Error bounds on the local spin of Be in BeS⁻

BeS⁻ has a bond of 1.82 Å, with z pointing from Be to S. Ĥ is the Coulomb Hamiltonian of 9 electrons (12 more are frozen) in 8 orbitals: 5σ² 6σ² 2π⁴ 7σ¹ of Hartree–Fock (ROHF) in aug-cc-pVDZ, and the 3 virtual combinations closest to the ANO-RCC-MB space. Its rounded integrals define a finite-basis problem, not the continuum one. Energies are in mEh, with totals counted from E(ROHF) = −412.215 Eh. The spin-averaged Fock levels are 5σ −645 (78% on S), 6σ −208 (87% on S), 2π −126 (85% on S), 7σ 63 (98% on Be), 3π 359 (85% on Be) and 8σ 636 (66% on Be). Percentages are uncertified weights of orbitals on atoms and, below, of vectors in excitations i → a of the ROHF determinant (only the largest are listed).

ψ is the lowest of 616 ²A₁ states (in C₂v), and A is the local spin of Be, S² of the electrons in its valence atomic orbitals. Operators are projected on these states. Atomic orbitals are the valence ANO-RCC-MB functions, projected on the active orbitals and Löwdin-orthogonalized. Enclose ⟨A⟩ in ψ from the means E, a and standard deviations σ, Δ of Ĥ, A in trial states φ: configuration interaction truncated by excitation rank. A sharp floor under the second level may be used. Bounds are rounded outwards. Widths are taken from the printed bounds; other table entries, intermediate steps and diagnostics use unrounded values.

As an exception, ratios quoted in the text come from the printed numbers. Bounds on sin θ are rounded up, and the worst-case cos θ down.

On the ²A₁ states, verified factorizations give A₋ = 0 ≤ A ≤ A₊ = 6. The determinant's Δ² = 1.14² is 40% 2π → 3π, 18% 5σ → 8σ and 9.8% 2π² → 3π², and its σ² = 180² is 28% 2π² → 3π², 21% 6σ 2π → 3π 8σ and 15% 5σ 2π → 3π 8σ. The second ²A₁ level (69% 6σ → 7σ), rounded down, is β = 138. A verified Cholesky factorization of Ĥ − β plus a rank-one term proves that only ψ lies below it (this step needs the whole matrix, and is not timed below).

Write ψ = φ cos θ + χ sin θ, with χ ⊥ φ. Any admixture of levels above β adds to the spread of φ's energy, so (Temple, Eckart) tan θ ≤ σ/(β − E), which for CISD is 65.19/(138 + 33.5): at worst, sin θ = 0.3554 and cos θ = 0.9347. If B ⪰ 0 has mean b in φ, Cauchy–Schwarz gives ⟨B⟩ ≥ ⟨ψ|B|φ⟩²/b ≥ (b cos θ − Δ sin θ)²/b for a positive bracket (Weinhold). Here a = 1.727 and Δ = 1.281. For B = A the bracket is 1.727×0.9347 − 1.281×0.3554 = 1.159, so ⟨A⟩ ≥ 1.159²/1.727 ≈ 0.77. For B = 6 − A the bracket is 4.273×0.9347 − 1.281×0.3554 = 3.539, so ⟨A⟩ ≤ 6 − 3.539²/4.273 ≈ 3.07.

The same steps for each trial state, with the milliseconds taken to find it, give:
φ | dimension | ms | E | σ | a | Δ | sin θ ≤ | lower | upper
ROHF | 1 | <0.1 | 0.0 | 180 | 1.459 | 1.14 | 0.794 | A₋ | 5.25
CIS | 12 | 0.2 | −1.3 | 181 | 1.523 | 1.17 | 0.792 | A₋ | 5.28
CISD | 79 | 0.7 | −33.5 | 65.2 | 1.727 | 1.28 | 0.356 | 0.77 | 3.07
CISDT | 258 | 4 | −35.2 | 30.1 | 1.727 | 1.27 | 0.171 | 1.27 | 2.27
CISDTQ | 478 | 15 | −35.6 | 14.9 | 1.734 | 1.28 | 0.0854 | 1.51 | 1.98
CISDTQ5 | 588 | 29 | −35.7 | 1.74 | 1.735 | 1.28 | 0.00999 | 1.709 | 1.762
CISDTQ56 | 614 | 31 | −35.7 | 0.0854 | 1.7351 | 1.28 | 0.000492 | 1.7338 | 1.7364

The ROHF value, 1.45887, is first excluded by CISDTQ, and CISDTQ56 proves that correlation in this space raises ⟨A⟩ by 0.2749 to 0.2776. The width at CISDTQ56 is 0.94% of 0.276, the distance from ROHF's 1.459 to the uncertified true 1.735.

Diagonalization (uncertified) gives E₀ = −35.74 and ⟨A⟩ = 1.73512, and locates the slack. For some of the trial states, the table compares the bound on sin θ that an exact E₀ would allow with the true value, and then shows what the error χ is made of and how much it changes ⟨A⟩:
φ | E − E₀ | Eckart's √((E − E₀)/(β − E₀)) | true sin θ | χ | cosine of χ and (A − a)φ | linear term, sin 2θ ⟨χ, Aφ⟩ | ⟨A⟩ − a
CISD | 2.3 | 0.12 | 0.042 | 65% triples | 0.072 | 0.0077 | 0.0077
CISDT | 0.50 | 0.054 | 0.018 | 78% quadruples | 0.17 | 0.0079 | 0.0080
CISDTQ | 0.086 | 0.023 | 0.0063 | 89% 5-fold excitations | 0.044 | 0.00071 | 0.00071
CISDTQ5 | 0.00092 | 0.0024 | 0.00056 | 93% 6-fold excitations | 0.00028 | 4.0×10⁻⁷ | 2.4×10⁻⁷

At CISDT, the bound on sin θ is 9.5 times the truth: it allows for an error only 174 above E₀, while the root-mean-square excitation is 1640. For CISDT, (A − a)φ is 63% singles and χ mainly quadruples, and taking the two as parallel overstates the linear term 5.9-fold.

With CISDTQ56's sin θ ≤ 0.000492, other observables are bounded too:
observable | range | ROHF | a | Δ | lower | upper
valence s population of Be, the number of electrons in that atomic orbital | [0, 2] | 0.9379 | 0.9569 | 0.599 | 0.9563 | 0.9576
spin population of S, n↑ − n↓ on that atom for the largest S_z | [−3, 4] | 0.0189 | −0.0347 | 0.625 | −0.0354 | −0.0340

Varying Be–S, with new orbitals, CISDTQ56 gives:
Be–S | β − E | σ | sin θ ≤ | range | a | Δ | lower | upper
1.60 Å | 197 | 0.140 | 0.000710 | [0, 6] | 1.8253 | 1.33 | 1.8233 | 1.8272
1.82 Å | 174 | 0.0854 | 0.000492 | [0, 6] | 1.7351 | 1.28 | 1.7338 | 1.7364
2.10 Å | 134 | 0.0475 | 0.000356 | [0, 6] | 1.5814 | 1.21 | 1.5805 | 1.5823
2.50 Å | 80 | 0.0728 | 0.000909 | [0, 6] | 1.1748 | 1.13 | 1.1727 | 1.1769

So ⟨A⟩ falls at each step from 1.60 Å to 2.50 Å.